An off-centre donor in a parabolic dot and a magnetic field

The confinement has ω_x = 0.5, ω_y = 0.5 and ω_z = 0.5, and B = 1 lies along z. In effective atomic units and without spin, H = ½(p + A)² + 0.125x² + 0.125y² + 0.125(z − 2)² − 1/r, with A = (−½y, ½x, 0). Enclose E, the lowest level with L_z = m = −2, in the 3D continuum.

Bounds, including intermediate ones, are rounded outwards (lower ones down, upper ones up). Gaps and percentages come from the printed numbers.

In this sector H = H₀ − 1/r with H₀ = ½p² + 0.25ρ² + 0.125z² − ½z − 0.5, where ρ² = x² + y². Its transverse frequency is 0.7071. Its spectrum in the sector starts at E₀ = 3·0.7071 + 0.5·0.5 − 1 ≈ 1.371.

Dropping the harmonic terms leaves the Coulomb level n = 3, so E ≥ −1/18 − 1. By the diamagnetic inequality, 0.335(p + A)² − 1/r ≥ −0.5/0.67. The rest of H is at least 0.8073, so E ≥ 0.0610. The tangent 0.25ρ² ≥ 1.3374 − 1.78875/ρ² turns |m| = 2 into 0.65 and n into 1.65, so dropping the well in z, E ≥ 0.1537. Giving 0.1p² to the attraction puts its level n = 3 at −(1/18)/0.2. Then H₀ − 0.1p² starts at 2.3713·√0.8 − 1 ≥ 1.1209. Together, E ≥ 0.8431. From above, the trial function r² e^(−λr) with nℓ = 3d has ⟨H⟩ = 0.5λ² − (1/3)λ − 0.5 + 3.25/λ², and λ = 1.7 gives E ≤ 1.5030.

To prove E ≥ ε, show that H − ε has no negative eigenvalue. For a share t of the kinetic energy, write H − ε = [t(p² + λ²)/2 − 1/r] + W. The bracket is diagonal in the Sturmians, which are Coulomb functions with the common exponent λ and ⟨1/r⟩ = 1. Its entries are tλn − 1, with n = radial nodes + ℓ + 1, so only the first few are negative. If W ≥ 0, then W ≥ WP(PWP)⁻¹PW for any projector P (Aronszajn), and with P on a few Sturmians that leaves a finite matrix. For one function φ, with w = ⟨s, Wφ⟩ on each Sturmian s, the determinant changes sign, so that one negative eigenvalue is lifted, if ⟨φ, Wφ⟩ + Σw²/(tλn − 1) < 0. Sturmians left out of a table have w = 0.

Take t = 0.157, λ = 1.8 and ε = 0.917. Then H₀ − 0.0785p² starts at 2.3713·√0.843 − 1 ≥ 1.1772. That is at least ε + tλ²/2 = 1.17134, so W ≥ 0. For the single Sturmian φ with nℓ = 3d,
  Wφ = [4.5522/r − 3.037 + 0.25ρ² + 0.125z² − ½z]φ.
The table has each operator's element between s and φ at λ = 1. By scaling, w is their sum with the weights −3.037/1.8 ≈ −1.687222, 0.25/1.8³ ≈ 0.04286694, 0.125/1.8³ ≈ 0.02143347 and −0.5/1.8² ≈ −0.1543210, plus 4.5522 for s = φ.
s (nℓ) | overlap | ρ² | z² | z | w | tλn − 1 | w²/(tλn − 1)
3d | 3 | 36 | 6 | 0 | 1.1623 | −0.1522 | −8.8761
4d | −√6/2 | −18√6 | −3√6 | 0 | 0.018875 | 0.1304 | 0.00273
4f | 0 | 0 | 0 | 2√6 | −0.75602 | 0.1304 | 4.3832
5d | 0 | 36√21/7 | 6√21/7 | 0 | 1.0945 | 0.413 | 2.9006
5f | 0 | 0 | 0 | −√3 | 0.26729 | 0.413 | 0.17299
5g | 0 | −30√7/7 | 30√7/7 | 0 | −0.24303 | 0.413 | 0.14301
6d | 0 | −9√14/7 | −3√14/14 | 0 | −0.22341 | 0.6956 | 0.071754
6g | 0 | 3√70/7 | −3√70/7 | 0 | 0.076854 | 0.6956 | 0.00849
The last column and ⟨φ, Wφ⟩ = 1.1623 add up to −0.031 < 0. That lifts the bracket's only negative entry, so E ≥ 0.917.

Now P takes all Sturmians with n ≤ N. The upper bound is Rayleigh–Ritz's in the same shells, with its own λ, and both are checked in interval arithmetic.
N | functions | λ | t | lower | upper | gap/binding | seconds, given λ
3 | 1 | 1.9 | 0.147 | 0.924 | 1.51 | 1.5 | 0.02
4 | 3 | 2.4 | 0.104 | 0.945 | 1.26 | 0.81 | 0.02
5 | 6 | 2 | 0.127 | 0.961 | 1.11 | 0.38 | 0.02
7 | 15 | 2.5 | 0.091 | 0.9764 | 1.005 | 0.073 | 0.02
9 | 28 | 2.5 | 0.09027 | 0.97963 | 0.9831 | 0.0089 | 0.03
12 | 55 | 3 | 0.06854 | 0.980178 | 0.980280 | 2.6e-4 | 0.04
16 | 105 | 3 | 0.06853 | 0.9801941 | 0.98019976 | 1.4e-5 | 0.1
22 | 210 | 4 | 0.042 | 0.9801992975 | 0.9801993004 | 7.4e-9 | 0.09
With E₀ ≈ 1.37132034356, the binding energy obeys 0.3911210431 ≤ E₀ − E ≤ 0.3911210461, and relative gaps use its lower end. The earlier lower bounds fall short of the best upper one by 520% (free atom), 235% (diamagnetic inequality), 211% (tangent), 35% (shared kinetic energy) and 16% (one-function projection). For a host like GaAs (mass 0.067, permittivity 12.5) the energy unit is 11.7 meV, so this level lies about 4.58 meV below E₀ at 6.75 T.

Keeping only the lowest angular momenta, at N = 16 and the same λ, with t searched afresh:
max ℓ | its weight in ψ at N = 22 (uncertified) | lower | upper
2 | 0.4595 | 0.885 | 1.38
3 | 0.3180 | 0.952 | 1.17
4 | 0.1475 | 0.9729 | 1.060
5 | 0.0530 | 0.9784 | 1.012
6 | 0.0162 | 0.9797 | 0.992

The best Ritz function's moments (uncertified), with the first trial's in brackets, are ⟨1/r⟩ ≈ 0.414 (0.567), ⟨ρ²⟩ ≈ 4.00 (4.15), ⟨z²⟩ ≈ 3.64 (0.692) and ⟨z⟩ ≈ 1.63 (0).

Other levels, bounded the same way:
sector | level | lower | upper | level − E ≥ | ≤
m = 0 | 1 | 0.21623 | 0.21624 | −0.76397 | −0.76395
m = −1 | 1 | 0.69750 | 0.69751 | −0.28270 | −0.28268
m = −3 | 1 | 1.23022 | 1.23025 | 0.25002 | 0.25006

The sector's lowest level of H + gz is concave in g, and its slope is the mean ⟨z⟩. So the chords between lower bounds at ±g and E ≤ 0.9801993004 enclose that mean.
g | lower at g | lower at −g | mean ≥ | ≤
0.1 | 1.1235951675 | 0.7972908418 | 1.43 | 1.83
0.01 | 0.9962662178 | 0.9637367334 | 1.606 | 1.647
0.002 | 0.9834442339 | 0.9769385351 | 1.6224 | 1.6304